Bounds on the charge gap of decapentaene in the Pariser–Parr–Pople model

The molecule is C₁₀H₁₂, with the SMILES C=CC=CC=CC=CC=C. Its 10 carbons, numbered in that order, have one π orbital each, and the nine bonds are 1–2–…–10. The Hamiltonian is H = −Σ tᵢⱼhᵢⱼ + U Σ nᵢ↑nᵢ↓ + Σ Vᵢⱼ(nᵢ − 1)(nⱼ − 1), where hᵢⱼ = Σσ (c†ᵢσ cⱼσ + h.c.) hops along a bond. The hopping tᵢⱼ is 2.2 eV on 2–3, 4–5, 6–7 and 8–9, and 2.6 eV on the other bonds, with U = 11.13 eV. The geometry is idealized as flat, with bonds of 1.4 Å and 120° angles; 1–2–3–4, 2–3–4–5, 3–4–5–6, 4–5–6–7, 5–6–7–8, 6–7–8–9 and 7–8–9–10 are trans. The last sum has each pair of atoms once. At r Å apart, Vᵢⱼ is the Mataga–Nishimoto form U/(1 + Ur/14.4) rounded to 0.01 eV, which at the shortest distances gives 5.35 eV at 1.40 Å, 3.87 eV at 2.425 Å and 2.88 eV at 3.70 Å.

E(N) is the lowest energy of this finite lattice model with N π electrons and any spin. We bound Δ = E(11) + E(9) − 2E(10), the model's ionization energy less its electron affinity.

Bounds are rounded outwards (lower ones down, upper ones up). Differences and percentages come from the printed numbers.

The Hückel levels are ±4.610, ±4.056, ±3.188, ±2.094 and ±0.952 eV, so 10 free electrons close a shell below a gap of 1.904 eV. Atom by atom, the frontier orbitals are (0.38, 0.14, −0.39, −0.26, 0.35, 0.35, −0.26, −0.39, 0.14, 0.38) at −0.952 eV and (0.38, −0.14, −0.39, 0.26, 0.35, −0.35, −0.26, 0.39, 0.14, −0.38) at 0.952 eV. The interaction alone is least for occupations such as 1111111110, 1111111111 and 2111111111, with 9, 10 and 11 electrons. The graph is bipartite, so particle–hole symmetry gives E(11) = E(9) + 11.13 eV.

energy | N = 9 | N = 10 | N = 11 | second difference
free electrons | −28.848 | −29.800 | −28.848 | 1.904
least interaction energy | 0 | 0 | 11.13 | 11.13
best determinant found (upper bounds) | −17.794 | −15.441 | −6.664 | 6.424
Lanczos vector (upper bounds) | −19.894 | −17.985 | −8.764 | 7.312

The Lanczos vectors have spins 1/2, 0 and 1/2. To prove Δ > 0, lower bounds on E(9) and E(11) must add up to more than 2×(−17.985) = −35.970 eV. For each N we minimize ⟨H⟩ over moments for which ⟨A†B⟩ is a positive semidefinite matrix and ⟨A†(Σnᵢ − N)⟩ = 0, averaging over the symmetry (1↔10, 2↔9, 3↔8, 4↔7, 5↔6), and verify the dual solution in interval arithmetic. For N = 9 and 11 every multiplet has a member with total Sᶻ = ½, so that is fixed too. Rung 0 draws A and B from 1, cᵢσ, nᵢ, nᵢ↑nᵢ↓, cᵢ↑cᵢ↓ and the spins Sᵢ, and each later rung adds a family, all together with adjoints, spin-rotated images and i ↔ j.

rung | added | most moments | seconds | E(9) ≥ | E(10) ≥ | E(11) ≥ | Δ ≥ | Δ ≤
0 | – | 325 | 0.4 | −30.075 | −29.801 | −18.945 | −13.050 | 30.944
1 | nᵢ↓cᵢ↑ on the 10 atoms | 465 | 0.5 | −23.068 | −20.198 | −11.938 | 0.964 | 11.738
2 | c†ᵢσ cⱼσ′ and cᵢσ cⱼσ′ on the 9 bonds | 1129 | 5.0 | −21.325 | −18.782 | −10.195 | 4.450 | 8.906
3 | Sᶻᵢcⱼ↑ + S⁻ᵢcⱼ↓ on the 9 bonds | 1537 | 7.8 | −20.992 | −18.414 | −9.862 | 5.116 | 8.170
4 | nᵢcⱼ↑ on the 9 bonds | 2185 | 24 | −20.777 | −18.332 | −9.647 | 5.546 | 8.006
5 | c†ⱼ↓cᵢ↑cᵢ↓ on the 9 bonds | 3049 | 45 | −20.597 | −18.252 | −9.467 | 5.906 | 7.846
6 | Sᶻᵢcₖ↑ + S⁻ᵢcₖ↓ on the 8 pairs i, k two bonds apart | 4022 | 89 | −20.453 | −18.160 | −9.323 | 6.194 | 7.662

Rung 1 is the first to prove Δ > 0. By the last, 10 electrons are favoured over both 9 and 11 for every chemical potential between −17.985 + 20.453 = 2.468 and −9.323 + 17.985 = 8.662 eV. From rung 2 on, the interaction provably widens the free gap of 1.904 eV. The last brackets on the three energies are 0.559, 0.175 and 0.559 eV wide, which makes that on Δ 1.468 eV wide, or 20% of the trial states' |Δ|.

Rung 4 gives these bounds when it is told less about the sector.

rung 4 with | E(9) ≥ | E(10) ≥ | E(11) ≥ | Δ ≥ | Δ ≤
no condition on Sᶻ | −20.953 | −18.332 | −9.823 | 5.194 | 8.006
only ⟨Σnᵢ⟩ = N | −20.953 | −18.332 | −9.823 | 5.194 | 8.006

These are some of the last rung's uncertified moments, with the symmetry-averaged trial states' in brackets.

moment | N = 9 | N = 10 | N = 11
⟨n₁⟩ | 0.880 (0.888) | 1.000 (1.000) | 1.120 (1.112)
⟨n₂⟩ | 0.951 (0.971) | 1.000 (1.000) | 1.049 (1.029)
⟨n₃⟩ | 0.865 (0.857) | 1.000 (1.000) | 1.135 (1.143)
⟨n₄⟩ | 0.910 (0.917) | 1.000 (1.000) | 1.090 (1.083)
⟨n₅⟩ | 0.894 (0.866) | 1.000 (1.000) | 1.106 (1.134)
Σ⟨nᵢ↑nᵢ↓⟩ | 1.104 (1.205) | 1.416 (1.433) | 2.104 (2.205)